Moment hierarchy for the spin-1/2 Heisenberg model on the square-hexagon-dodecagon lattice, J = (0.8, 1, 0.4)

Spins 1/2 sit on the infinite square-hexagon-dodecagon lattice (4.6.12). Its 2D cell has twelve sites (A1 to A12), and A10(−1,1) is A10 shifted by (−1,1) cells. Each cell's 18 bonds form three symmetry classes:
class 1, J₁ = 0.8: A1–A4, A2–A3, A5–A6, A7–A9, A8–A11, A10–A12 (making dimers)
class 2, J₂ = 1: A1–A2, A3–A4, A5–A11, A6–A8, A7–A10, A9–A12 (making dimers)
class 3, J₃ = 0.4: A1–A5, A2–A10(−1,1), A3–A8(0,1), A4–A9, A6–A7, A11–A12(−1,0) (making dimers)
H = Σ J Sᵢ·Sⱼ counts each bond once, with ħ = 1. Bound the ground-state energy per site, e.

Bounds and proved ranges are rounded outwards (lower ends down, upper ends up), and a tiny safety margin can shift even round values. Gaps and percentages come from the printed numbers.

Let c₁, c₂, c₃ be the means of ⟨S·S⟩ over each class. Then e = 0.4 c₁ + 0.5 c₂ + 0.2 c₃. Squares give a first bound. Their four-spin terms cancel by S×S = iS, and an unbonded pair is given its extreme S·S.
Let S be A1's spin, and L₁ the spin of A4, L₂ the spin of A2 and L₃ the spin of A5. For U = −1.9 S − 0.4 L₁ − 0.5 L₂ − 0.2 L₃ + iS×(0.7 L₁ + L₂ + 0.3 L₃) and V = 0.9 + S·(0.7 L₁ + L₂ + 0.3 L₃),
  0 ≤ U†·U + V² = 3.5175 + 4.39 S·L₁ + 5.5 S·L₂ + 2.23 S·L₃ + 0.5275 L₁² + 1.45 L₁·L₂ + 0.475 L₁·L₃ + L₂² + 0.65 L₂·L₃ + 0.1075 L₃².
On average S·L₁ = c₁, S·L₂ = c₂, S·L₃ = c₃, L₁² = 0.75, L₁·L₂ ≤ 0.25, L₁·L₃ ≤ 0.25, L₂² = 0.75, L₂·L₃ ≤ 0.25 and L₃² = 0.75, so 4.39 c₁ + 5.5 c₂ + 2.23 c₃ ≥ −5.3875.
Multiplying by 1/11 gives e ≥ −0.48978 + R, with the remainder R = 0.00091 c₁ − 0.00273 c₃ (rounded away from zero). Since c₁ ≥ −3/4 and c₃ ≤ 1/4, R ≥ −0.00137. So e ≥ −0.4912.

Any state bounds e from above. These repeat a unit along the given cell vectors, perhaps with commuting or disjoint gates on top, so that interval arithmetic can evaluate them on the infinite lattice.
optimized unit | repeated by | e ≤
twelve unentangled spins | (1,0) (0,1) | −0.275 + 10⁻⁶
twelve spins with 18 commuting gates exp(−iθSᶻSᶻ), one a bond, in local axes | (1,0) (0,1) | −0.4035
two 12-site clusters | (1,0) (1,−2) | −0.4578
one 12-site cluster joined by two 4-site gates | (1,0) (0,1) | −0.4591

The matrix ⟨P†Q⟩ over any list of operators is positive semidefinite in every state. A ground state averaged over symmetries keeps its energy, so entries can be equated under translations and 12 point operations, and many vanish or coincide by spin symmetries and time reversal. Optimizing over the remaining entries, or moments, is a semidefinite program, whose dual certificate is verified in interval arithmetic. The list is centred on A1, with 1 included, and reach is the sum of an operator's sites' distances from the centre, in bonds. For example, with A1, A4, A2 as sites 0 to 2, the matrix's real part, summed over components, includes
P \ Q | S₀ | S₁ | S₂ | iS₀×S₁ | iS₀×S₂
S₀ | 3/4 | c₁ | c₂ | −c₁ | −c₂
S₁ | c₁ | 3/4 | ⟨S₁·S₂⟩ | c₁ | 0
S₂ | c₂ | ⟨S₁·S₂⟩ | 3/4 | 0 | c₂
iS₀×S₁ | −c₁ | c₁ | 0 | 3/8 − (1/2)c₁ | (1/2)⟨S₁·S₂⟩
iS₀×S₂ | −c₂ | 0 | c₂ | (1/2)⟨S₁·S₂⟩ | 3/8 − (1/2)c₂

rung | operators added (how many) | moments | e ≥ | relative gap to −0.4591 | uncertified c₁, c₂, c₃ | seconds
1 | Sᵢ to reach 1 (4) | 6 | −0.8251 | 80% | −0.75, −0.75, −0.75 | <0.1
2 | Sᵢ to reach 6 (52) | 112 | −0.8251 | 80% | −0.75, −0.75, −0.75 | <0.1
3 | Sᵢ·Sⱼ on bonds to reach 5 (18) | 157 | −0.5797 | 26% | −0.54, −0.55, −0.44 | <0.1
4 | Sᵢ×Sⱼ on bonds to reach 7 (30) | 330 | −0.4674 | 1.8% | −0.41, −0.55, −0.15 | 0.1
5 | rank-2 SᵢSⱼ on bonds to reach 5 (18) | 330 | −0.4674 | 1.8% | −0.41, −0.55, −0.15 | 0.1
6 | products of spins two steps apart to reach 4 (63) | 868 | −0.4652 | 1.3% | −0.41, −0.55, −0.13 | 0.5
7 | three-spin products to reach 4 (40) | 1372 | −0.4626 | 0.76% | −0.41, −0.56, −0.10 | 1
8 | Sᵢ to reach 8 (88); Sᵢ·Sⱼ on bonds to reach 7 (30); Sᵢ×Sⱼ on bonds to reach 13 (90); rank-2 SᵢSⱼ on bonds to reach 7 (30); products of spins two steps apart to reach 8 (180); three-spin products to reach 9 (172) | 6952 | −0.4621 | 0.65% | −0.41, −0.56, −0.09 | 97
Rank 2 is the symmetric traceless part of the tensor product, and pairs two steps apart get all three products. Three-spin products live on connected triples, as Sᵢ(Sⱼ·Sₖ) and Sᵢ·(Sⱼ×Sₖ). The levels of a two-arm star require c₁ + c₂ ≥ −1, but rungs 1, 2 and 3 have −1.50, −1.50 and −1.09. Rung 4 has −0.96.

Starting from rung 7's −0.4626, each group of operators is either dropped or extended by one shell, and the extensions' gains were used to choose rung 8:
operators | e ≥ if dropped | next reach (how many) | moments | e ≥ if extended
Sᵢ | −0.4645 | 7 (69) | 1579 | −0.4626
Sᵢ·Sⱼ on bonds | −0.4626 | 7 (30) | 1465 | −0.4626
Sᵢ×Sⱼ on bonds | −0.4653 | 9 (45) | 1598 | −0.4624
rank-2 SᵢSⱼ on bonds | −0.4626 | 7 (30) | 1465 | −0.4626
products of spins two steps apart | −0.4630 | 6 (114) | 1816 | −0.4626
three-spin products | −0.4652 | 5 (52) | 1611 | −0.4626
Of the extensions that were run, that of Sᵢ×Sⱼ on bonds gains most, 0.0002 or 5.7% of that rung's gap. Adding Sᵢ·Sⱼ on bonds gained 0.2454 at first, but none of that is lost by dropping them now.

Rung 8 raises the −0.4912 worked out above to −0.4621, with a separate certificate that isn't printed. So −0.4621 ≤ e ≤ −0.4591, which is 0.1841 to 0.1871 below the unentangled state's −0.275. Quantum Monte Carlo on 768 sites at temperature 1/40 gives an uncertified −0.4616 ± 0.0001, 17% of the way from the lower bound to the upper. Minimizing and maximizing a mean under rung 7 and e ≤ −0.4591 bounds it too.
symmetry-averaged mean | rung 8, uncertified | best trial state | proved range
c₁ | −0.407 | −0.411 | −0.486 to −0.324
c₂ | −0.562 | −0.568 | −0.624 to −0.486
c₃ | −0.091 | −0.053 | −0.184 to −0.032
S·S on A1–A3 (2 steps) | 0.239 | not run | ≥ 0.214
S·S on A1–A6 (2 steps) | 0.057 | not run | 0.009 to 0.122
S·S on A1–A7 (3 steps) | −0.046 | not run | −0.130 to 0.019
S·S on A1–A8 (3 steps) | −0.045 | not run | not run
S·S on A1–A10 (4 steps) | 0.035 | not run | not run

At other values of J₃, rung 7 and a state with commuting gates, its repeating unit and angles chosen afresh for each row, give these bounds, beside the rung's uncertified means:
J₃ | e ≥ | e ≤ | relative gap | c₁ | c₂ | c₃ | S·S on A1–A3
−0.2 | −0.4558 | −0.3813 | 20% | −0.41 | −0.58 | 0.03 | 0.24
0 | −0.4542 | −0.3771 | 20% | −0.41 | −0.58 | 0.00 | 0.24
0.2 | −0.4560 | −0.3872 | 18% | −0.41 | −0.57 | −0.04 | 0.24
0.6 | −0.4777 | −0.4255 | 12% | −0.39 | −0.52 | −0.20 | 0.23
0.8 | −0.5028 | −0.4533 | 11% | −0.37 | −0.47 | −0.30 | 0.23
1.2 | −0.5789 | −0.5272 | 9.8% | −0.31 | −0.37 | −0.45 | 0.19